Keeping one direction of a positive remainder for a quadratic-plus-quartic potential in three dimensions

(a) A particle in three dimensions has H = −∇² + V with V = 2r⁴ + 9r² (ħ²/2m = 1). E₀ is its lowest energy. Compare V with a solvable potential, then improve that bound by the Cauchy–Schwarz inequality.
(b) As in (a), with V = 4r⁴ + 9r².
(c) As in (a), with V = 9r⁴ + 9r².

Bounds are rounded outwards (lower ones down, upper ones up). Percentages come from the rounded numbers as printed.

(a) The ground state has no node, so work among radial states. Here ∇²ψ = ψ″ + 2ψ′/r, with weight r².

With the harmonic potential V₀ = 49r²/4, H₀ has levels eₙ = (7/2)(4n + 3). It has φ = e^(−7r²/4) at energy e₀ = 21/2 and a gap Δ = 14 above it. The remainder P = V − V₀ + 4/3 is nonnegative,
  V − V₀ + 4/3 = 2r⁴ − 13r²/4 + 4/3 = 2(r² − 13/16)² + 5/384 ≥ 0
and dropping it gives E₀ ≥ 21/2 − 4/3 = 55/6.

Keep instead P ≥ |Pφ⟩⟨Pφ|/⟨P⟩ and H₀ ≥ e₀ + Δ(1 − |φ⟩⟨φ|). Their sum exceeds e₀ by at least the lower eigenvalue δ of a 2 × 2 matrix on the span of φ and Pφ, with trace Δ + ⟨P²⟩/⟨P⟩ and determinant Δ⟨P⟩. Averaging over the normalized φ², ⟨rⁿ⁺²⟩/⟨rⁿ⟩ = (n + 3)/7, so ⟨r²⟩ = 3/7, ⟨r⁴⟩ = 15/49, ⟨r⁶⟩ = 15/49 and ⟨r⁸⟩ = 135/343. Then
  ⟨P⟩ = ⟨2r⁴ − 13r²/4 + 4/3⟩ = 30/49 − 39/28 + 4/3 = 325/588
  ⟨P²⟩ = ⟨4r⁸ − 13r⁶ + 763r⁴/48 − 26r²/3 + 16/9⟩ = 540/343 − 195/49 + 545/112 − 26/7 + 16/9 = 25897/49392
  trace = 14 + (25897/49392)/(325/588) = 408097/27300 and determinant = 325/42
so E₀ ≥ 55/6 + δ = 55/6 + 408097/54600 − √((408097/54600)² − 325/42) > 9.7035. From above, φ itself gives E₀ ≤ 55/6 + 325/588 = 1905/196 < 9.7194.

Take ψ = (1 + 5r²/8)φ with φ = e^(−35r²/16), so that ψ′/φ = −175r³/64 − 25r/8. Averaging over the normalized φ², ⟨rⁿ⁺²⟩/⟨rⁿ⟩ = 4(n + 3)/35, so ⟨r²⟩ = 12/35, ⟨r⁴⟩ = 48/245, ⟨r⁶⟩ = 192/1225 and ⟨r⁸⟩ = 6912/42875. Then
  norm = ⟨25r⁴/64 + 5r²/4 + 1⟩ = 15/196 + 3/7 + 1 = 295/196
  kinetic = ⟨30625r⁶/4096 + 4375r⁴/256 + 625r²/64⟩ = 75/64 + 375/112 + 375/112 = 3525/448
  potential = ⟨25r⁸/32 + 385r⁶/64 + 53r⁴/4 + 9r²⟩ = 216/1715 + 33/35 + 636/245 + 108/35 = 11577/1715
and E₀ ≤ (3525/448 + 11577/1715)/(295/196) < 9.7128.

So 9.7035 ≤ E₀ ≤ 9.7128, a gap of 0.096% of the zero-point energy. Numerically (uncertified) E₀ ≈ 9.71127. On the same scale the lower bounds 9.1666 and 9.7035 miss it by 5.6% and 0.080%, and the upper bounds 9.7194 and 9.7128 by 0.084% and 0.016%. The projection recovers 99% of what dropping P lost.

(b) With the harmonic potential V₀ = 16r², H₀ has levels eₙ = 4(4n + 3). It has φ = e^(−2r²) at energy e₀ = 12 and a gap Δ = 16 above it. The remainder P = V − V₀ + 49/16 is nonnegative,
  V − V₀ + 49/16 = 4r⁴ − 7r² + 49/16 = 4(r² − 7/8)² ≥ 0
and dropping it gives E₀ ≥ 12 − 49/16 = 143/16.

Averaging over the normalized φ², ⟨rⁿ⁺²⟩/⟨rⁿ⟩ = (n + 3)/8, so ⟨r²⟩ = 3/8, ⟨r⁴⟩ = 15/64, ⟨r⁶⟩ = 105/512 and ⟨r⁸⟩ = 945/4096. Then
  ⟨P⟩ = ⟨4r⁴ − 7r² + 49/16⟩ = 15/16 − 21/8 + 49/16 = 11/8
  ⟨P²⟩ = ⟨16r⁸ − 56r⁶ + 147r⁴/2 − 343r²/8 + 2401/256⟩ = 945/256 − 735/64 + 2205/128 − 1029/64 + 2401/256 = 175/64
  trace = 16 + (175/64)/(11/8) = 1583/88 and determinant = 22
so E₀ ≥ 143/16 + δ = 143/16 + 1583/176 − √((1583/176)² − 22) > 10.2573. From above, φ itself gives E₀ ≤ 143/16 + 11/8 = 165/16 = 10.3125.

Take ψ = (1 + r²/2)φ with φ = e^(−9r²/4), so that ψ′/φ = −9r³/4 − 7r/2. Averaging over the normalized φ², ⟨rⁿ⁺²⟩/⟨rⁿ⟩ = (n + 3)/9, so ⟨r²⟩ = 1/3, ⟨r⁴⟩ = 5/27, ⟨r⁶⟩ = 35/243 and ⟨r⁸⟩ = 35/243. Then
  norm = ⟨r⁴/4 + r² + 1⟩ = 5/108 + 1/3 + 1 = 149/108
  kinetic = ⟨81r⁶/16 + 63r⁴/4 + 49r²/4⟩ = 35/48 + 35/12 + 49/12 = 371/48
  potential = ⟨r⁸ + 25r⁶/4 + 13r⁴ + 9r²⟩ = 35/243 + 875/972 + 65/27 + 3 = 6271/972
and E₀ ≤ (371/48 + 6271/972)/(149/108) = 55135/5364 < 10.2788.

So 10.2573 ≤ E₀ ≤ 10.2788, a gap of 0.21% of the zero-point energy. Numerically (uncertified) E₀ ≈ 10.27452. On the same scale the lower bounds 8.9375 and 10.2573 miss it by 13% and 0.17%, and the upper bounds 10.3125 and 10.2788 by 0.37% and 0.042%. The projection recovers 99% of what dropping P lost.

(c) With the harmonic potential V₀ = 81r²/4, H₀ has levels eₙ = (9/2)(4n + 3). It has φ = e^(−9r²/4) at energy e₀ = 27/2 and a gap Δ = 18 above it. The remainder P = V − V₀ + 225/64 is nonnegative,
  V − V₀ + 225/64 = 9r⁴ − 45r²/4 + 225/64 = 9(r² − 5/8)² ≥ 0
and dropping it gives E₀ ≥ 27/2 − 225/64 = 639/64.

Averaging over the normalized φ², ⟨rⁿ⁺²⟩/⟨rⁿ⟩ = (n + 3)/9, so ⟨r²⟩ = 1/3, ⟨r⁴⟩ = 5/27, ⟨r⁶⟩ = 35/243 and ⟨r⁸⟩ = 35/243. Then
  ⟨P⟩ = ⟨9r⁴ − 45r²/4 + 225/64⟩ = 5/3 − 15/4 + 225/64 = 275/192
  ⟨P²⟩ = ⟨81r⁸ − 405r⁶/2 + 6075r⁴/32 − 10125r²/128 + 50625/4096⟩ = 35/3 − 175/6 + 1125/32 − 3375/128 + 50625/4096 = 14945/4096
  trace = 18 + (14945/4096)/(275/192) = 72327/3520 and determinant = 825/32
so E₀ ≥ 639/64 + δ = 639/64 + 72327/7040 − √((72327/7040)² − 825/32) > 11.3267. From above, φ itself gives E₀ ≤ 639/64 + 275/192 = 137/12 < 11.4167.

Take ψ = (1 + 4r²/3)φ with φ = e^(−3r²), so that ψ′/φ = −8r³ − 10r/3. Averaging over the normalized φ², ⟨rⁿ⁺²⟩/⟨rⁿ⟩ = (n + 3)/12, so ⟨r²⟩ = 1/4, ⟨r⁴⟩ = 5/48, ⟨r⁶⟩ = 35/576 and ⟨r⁸⟩ = 35/768. Then
  norm = ⟨16r⁴/9 + 8r²/3 + 1⟩ = 5/27 + 2/3 + 1 = 50/27
  kinetic = ⟨64r⁶ + 160r⁴/3 + 100r²/9⟩ = 35/9 + 50/9 + 25/9 = 110/9
  potential = ⟨16r⁸ + 40r⁶ + 33r⁴ + 9r²⟩ = 35/48 + 175/72 + 55/16 + 9/4 = 637/72
and E₀ ≤ (110/9 + 637/72)/(50/27) = 4551/400 = 11.3775.

So 11.3267 ≤ E₀ ≤ 11.3775, a gap of 0.45% of the zero-point energy. Numerically (uncertified) E₀ ≈ 11.37304. On the same scale the lower bounds 9.9843 and 11.3267 miss it by 12% and 0.41%, and the upper bounds 11.4167 and 11.3775 by 0.38% and 0.039%. The projection recovers 97% of what dropping P lost.